A two-dimensional trion with unlike holes: a moment bootstrap for the energy, and which identities to add

Particles 1, 2 and 3 move in the xy plane with masses 20, 25 and 1 and charges 1, 1 and −1, and their centre of mass is at rest. The distances of 1 and 2 from 3 are a and b, and from each other u. Throughout, ∇² stands for Σ∇ᵢ²/mᵢ and ∇f·∇g for Σ∇ᵢf·∇ᵢg/mᵢ, summed over the moving particles. E is the ground-state energy. In units with ħ = 1, in which the Coulomb energy of unit charges at unit distance is 1,
  H = −∇²/2 + V, with V = −1/a − 1/b + 1/u.
A large variational calculation gives E ≈ −2.41221 (computed), and the continuum starts at −25/13. The task is to prove a lower bound without a basis set.

The configurations are |a − b| ≤ u ≤ a + b. The cosines of the triangle's angles at 1, 2 and 3 are c₁ = (a² + u² − b²)/(2au), c₂ = (b² + u² − a²)/(2bu) and c = (a² + b² − u²)/(2ab). The lowest state is unique and has no nodes, so it is a function of a, b and u. With Δ = ∇²,
  |∇a|² = 21/20, |∇b|² = 26/25, |∇u|² = 9/100, ∇a·∇b = c, ∇a·∇u = c₁/20, ∇b·∇u = c₂/25, Δa = 21/(20a), Δb = 26/(25b), Δu = 9/(100u).

Let ψ be the lowest state, ⟨X⟩ the mean of X with weight |ψ|², and g = ∇ ln ψ. For any function f, ⟨f(H − E)⟩ = 0, which after integrating by parts reads
  ⟨f|g|²/2 + f(V − E) − Δf/4⟩ = 0.
For any vector field Y, integrating by parts gives
  ⟨Y·g + div Y/2⟩ = 0,
where div(h∇v) = ∇h·∇v + hΔv. Here Y and ∇f must stay bounded near the charges, have no jumps, and grow at most like a power, so that no boundary term is left. The bootstrap keeps a few of these identities, forgets that they come from a wave function, and allows any probability distribution of the configuration and of g that satisfies them. The bound is the lowest energy of any allowed distribution. An identity that this distribution already satisfies can't improve it alone. One that it violates may not either, if other distributions tie with it. To prove a bound, add the identities with multipliers, so that f and Y become sums, and κ multiplies the virial theorem, ⟨|g|²/2 − V′/2⟩ = 0, where V′ is the derivative of V with respect to a dilation, which multiplies each term by its degree in length. Completing the square in g gives
  ⟨f(V − E) − κV′/2 − Δf/4 + div Y/2 − |Y|²/(2(f + κ))⟩ ≤ 0, provided that f ≥ 0 and f + κ ≥ 0.
So if the function in these brackets is nowhere negative with E₀ in place of E, then (E − E₀)⟨f⟩ ≥ 0, and E ≥ E₀. “Proved” means that this was verified rigorously for all configurations by Bernstein subdivision. Proved bounds are rounded down, and the gaps and their percentages come from the bounds and E as printed. Limits are for ε → 0⁺, and a vanishing probability can still add to a mean that is large there. The distributions are rounded, so they meet even the kept identities only to within about 3% of their terms.

Each round scans a list of 28 simple identities for single additions, taking each f with its matching Y. It also looks for groups, by adding all the identities up to some degree and, if they gain, dropping the least useful in turn. It sets aside additions that gain too little, are numerically doubtful, or would bring more than 8 new identities or 20 in all. Of the rest it keeps the one with the largest estimate of ln(old gap/new gap)/(n + 1), even if another has a better bound. Here n is the number of identities added, and the gap is to the computed E. Any other additions shown are picked afterwards, and only if their bounds are worse and don't nearly tie. The tests on the distributions also come afterwards, and play no part in the choice.

Start with (1), (2) and (3):
  (1) f = 1: ⟨|g|²⟩/2 − ⟨1/a⟩ − ⟨1/b⟩ + ⟨1/u⟩ − E = 0.
  (2) Y = ∇a: ⟨∇a·g⟩ + 21⟨1/a⟩/40 = 0.
  (3) Y = ∇b: ⟨∇b·g⟩ + 13⟨1/b⟩/25 = 0.
With f = 1 and Y = 1.91∇a + 1.93∇b, E ≥ −7.6 is proved, which leaves a gap of 5.2 to the computed E.
The allowed distribution with the lowest energy is about this one (computed), which no wave function has:
  probability 1 at a = 0.5, b = 1/ε + 0.5, u = 1/ε (particle 2 far away, in line on the same side of 3), with g = −1.91∇a − 1.93∇b
  probability 7.5ε at a = 0.5 + ε, b = ε, u = 0.5 (particle 2 at 3, in line on the same side of 3), with g = −1.91∇a − 1.93∇b
  probability 5.5ε at a = ε, b = 0.5 + ε, u = 0.5 (particle 1 at 3, in line on the same side of 3), with g = −1.91∇a − 1.93∇b

Round 1. Some of the candidate identities, tested on this distribution with E = −7.6:
  (4) f = u: ⟨u|g|²⟩/2 − 9⟨1/u⟩/400 + 1 − ⟨u/a⟩ − ⟨u/b⟩ − E⟨u⟩ = 0.
    Here the left side tends to +∞.
  (5) Y = u∇a: ⟨u∇a·g⟩ + 21⟨u/a⟩/40 + ⟨c₁⟩/40 = 0.
    Here the left side tends to −∞.
  (6) f = b: ⟨b|g|²⟩/2 − 13⟨1/b⟩/50 − 1 − ⟨b/a⟩ + ⟨b/u⟩ − E⟨b⟩ = 0.
    Here the left side tends to +∞.
  (7) Y = a∇a: ⟨a∇a·g⟩ + 21/20 = 0.
    Here the left side is −1.97 + 1.05 ≈ −0.92.
  (8) Y = a∇b: ⟨a∇b·g⟩ + 13⟨a/b⟩/25 + ⟨c⟩/2 = 0.
    Here the left side is −1.96 + 1.95 + 0.50 ≈ 0.49.
  (9) Y = ∇u: ⟨∇u·g⟩ + 9⟨1/u⟩/200 = 0.
    Here the left side is 0.0183 + 0 ≈ 0.0183.
  (10) Y = b∇a: ⟨b∇a·g⟩ + 21⟨b/a⟩/40 + ⟨c⟩/2 = 0.
    Here the left side tends to −∞.
  (11) Y = b∇b: ⟨b∇b·g⟩ + 26/25 = 0.
    Here the left side tends to −∞.
  (12) The virial theorem, from ⟨[H, G]⟩ = 0 for the generator G of dilations: ⟨|g|²⟩/2 − ⟨1/a⟩/2 − ⟨1/b⟩/2 + ⟨1/u⟩/2 = 0.
    Here the left side is 7.54 − 3.75 − 3.75 + 0 ≈ 0.04.
Adding identities to those kept so far would give (computed):
  (4), (5), (6), (7) and (8): E ≥ −3.2
  (9): no gain (meaning under about 1% of what is left to gain)
  (6), (10) and (11): no gain
  (12): no gain
Keep (4), (5), (6), (7) and (8). Leaving one of them out would give, for example (computed):
  (4), (5), (6) and (8) alone: no gain
With f = 1 + 1.2b + 5.178u and Y = (3 − 9.1a + 12.15u)∇a + (2.62 + 10a)∇b, E ≥ −3.28 is proved, which leaves a gap of 0.87.
The allowed distribution with the lowest energy is about this one (computed), which no wave function has:
  probability 0.503 at a = 0.156, b = 0.575, u = 0.419 (in line on the same side of 3), with g = −1.73∇a − 1.08∇b
  probability 0.48 at a = 0.429, b = 0.122, u = 0.429 (82° apart as seen from 3), with g = −1.28∇a − 2.05∇b
  probability 0.017 at a = 2.045, b = 0.135, u = 1.91 (in line on the same side of 3), with g = −0.687∇a − 2.09∇b
  probability 0.68ε² at a = ε, b = 1/ε + ε, u = 1/ε (particle 1 at 3, particle 2 far away, in line on the same side of 3), with g = −1.9∇a
  probability 0.25ε² at a = 1/ε², b = 1/ε² + 1/ε, u = 1/ε (both far away, in line on the same side of 3), with g = 7.58∇a − 8.33∇b
  probability 0.11ε² at a = 1/ε² + 1/ε, b = 1/ε, u = 1/ε² (both far away, in line on the same side of 3), with g = −0.589∇a − 1.93∇b

Round 2. Some of the candidate identities, tested on this distribution with E = −3.28:
  (12) as above.
    Here the left side is 3.74 − 2.18 − 2.47 + 1.16 ≈ 0.25.
  (9) as above.
    Here the left side is −0.012 + 0.105 ≈ 0.093.
  (13) Y = u∇b: ⟨u∇b·g⟩ + 13⟨u/b⟩/25 + ⟨c₂⟩/50 = 0.
    Here the left side is −1.46 + 1.19 + 0.01 ≈ −0.26.
  (14) Y = u∇u: ⟨u∇u·g⟩ + 9/100 = 0.
    Here the left side is 0.0009 + 0.0900 ≈ 0.0909.
  (10) as above.
    Here the left side is −1.03 + 1.40 + 0.29 ≈ 0.66.
  (11) as above.
    Here the left side is −1.24 + 1.04 ≈ −0.20.
  (15) Y = a∇u: ⟨a∇u·g⟩ + 9⟨a/u⟩/200 + ⟨c₁⟩/40 = 0.
    Here the left side is −0.183 + 0.031 − 0.0006 ≈ −0.153.
Adding identities to those kept so far would give (computed):
  (12): E ≥ −3.24
  (9): E ≥ −3.22
  (9), (10), (11), (13) and (14): E ≥ −2.68
  (15): no gain
Keep (9), (10), (11), (13) and (14). Leaving one of them out would give, for example (computed):
  (9), (11), (13) and (14) alone: E ≥ −3.06
  (9), (10), (13) and (14) alone: E ≥ −2.93
With f = 1 + 0.03b + 3.74u and Y = (2.1 − 3.3a + 3.4b + 3.8u)∇a + (2.2 + 3.3a − 3.4b + 3.9u)∇b + (14u − 7)∇u, E ≥ −2.7 is proved, which leaves a gap of 0.29.

Round 3. Some of the candidate identities:
  (16) Y = b∇u: ⟨b∇u·g⟩ + 9⟨b/u⟩/200 + ⟨c₂⟩/50 = 0.
  (17) f = ab: ⟨ab|g|²⟩/2 − 13⟨a/b⟩/50 − 21⟨b/a⟩/80 − ⟨a⟩ + ⟨ab/u⟩ − ⟨b⟩ − ⟨c⟩/2 − E⟨ab⟩ = 0.
Adding identities to those kept so far would give (computed):
  (15): E ≥ −2.674
  (16): E ≥ −2.677
  (12): no gain
  (17): E ≥ −2.614
Keep (17). With f = 1 + 0.04b + 3.81u + 0.1ab and Y = (2.091 − 3.3a + 3.6b + 3.8u)∇a + (2.1 + 3.8a − 3b + 3.6u)∇b + (14u − 7)∇u, E ≥ −2.63 is proved, which leaves a gap of 0.22.
One more round was tried, but did not end in a better proved bound.

With 14 identities, the gap is 4.2% of the first one, and 45% of the binding energy.